A Delsarte–Yudin test of the axes through a cyclic code of length 60 and dimension 9 over GF(2) as a ground state of 1/r² on ℝP⁵⁹

N = 256 undirected axes in ℝ⁶⁰ act as classical particles. Two at an angle θ have the distance r = sin θ. The energy E sums 1/r² over all 32640 pairs, and E₀ is its minimum. The candidate is the axes through the sequences of length 60 over GF(2) that obey the linear recurrence with characteristic polynomial z⁹ + z⁸ + z⁷ + z⁴ + z² + 1, with each symbol replaced by ±1 and the whole vector normalized.

Bounds are rounded outwards (lower ones down, upper ones up). Unlike other decimals, differences from a bound (also as percentages) use its printed value.

Words that differ in w places have the inner product 1 − (1/30)w. The code is linear, and listing it gives each word's partners as 18 at w = 20, 30 at w = 24, 15 at w = 28, 384 at w = 30, 15 at w = 32, 30 at w = 36, 18 at w = 40, 1 at w = 60. Opposite points share an axis, so the counts at ± each inner product are added and halved.

With t = cos²θ, a pair has f(t) = 1/(1 − t). The zonal polynomials of ℝP⁵⁹ are P₁ = (60t − 1)/59, P₂ = (3968t² − 372t + 3)/3599, P₃ = (95744t³ − 21120t² + 960t − 5)/75579, … Decimals are calculated from unrounded values, and then rounded.
t | partners n | f | P₁ | P₂ | P₃
0 | 192 | 1 | −1/59 | 3/3599 | −5/75579
1/225 | 15 | 225/224 | −11/885 | 0.00039596 | −1.5112×10⁻⁵
1/25 | 30 | 25/24 | 7/295 | −3457/2249375 | 7.5889×10⁻⁵
1/9 | 18 | 9/8 | 17/177 | 863/291519 | −0.00036701
So E/N = ½ Σ n f = 57919/448. The candidate's structure factors S_k = 1 + Σ n P_k are S₁ = 0, S₂ = 1.1732, S₃ = 0.98274, so it's a 1-design. Any configuration's S_k are sums of squares, and for h = Σ c_k P_k,
2E/N = 256c₀ − h(1) + Σ n (f − h) + Σ_(k≥1) c_k S_k.
A bound needs h ≤ f and c₁, c₂, … ≥ 0.

Interpolating f at its own 0, 1/225, 1/225, 1/25, 1/25, 1/9, 1/9 gives Newton coefficients 1, 225/224, 50625/50176, 421875/401408, 1.094779, 1.231627, 1.38558, and h = 1.017544 + 1.087717 P₁ + 1.157709 P₂ + 1.223546 P₃ + 1.247394 P₄ + 1.074611 P₅ + 0.5337413 P₆. It proves E₀/N ≥ 126.574, and misses the candidate by (c₂S₂ + c₃S₃ + c₄S₄ + c₅S₅ + c₆S₆)/2 ≈ 2.71.

With S₁ = 0 the 255 partners have the mean t = 49/3825, so Jensen's inequality suggests a tangent nearby. At t = 1/78, f = 78/77 and f′ = 6084/5929, so the tangent is h = 30147/29645 + (29913/29645) P₁. The slack f − h = (6084/5929)(t − 1/78)²/(1 − t) is nonnegative on [0, 1). Hence E₀/N ≥ (256c₀ − h(1))/2 = (256 × 30147/29645 − 156/77)/2, and
129.154 ≤ E₀/N ≤ 129.284.

These bounds differ by 0.130, which is 29% of the 0.453 saved over random positions. Of the slack, 12.6% comes from t = 0, 0.4% from t = 1/225, 9.2% from t = 1/25 and 77.8% from t = 1/9.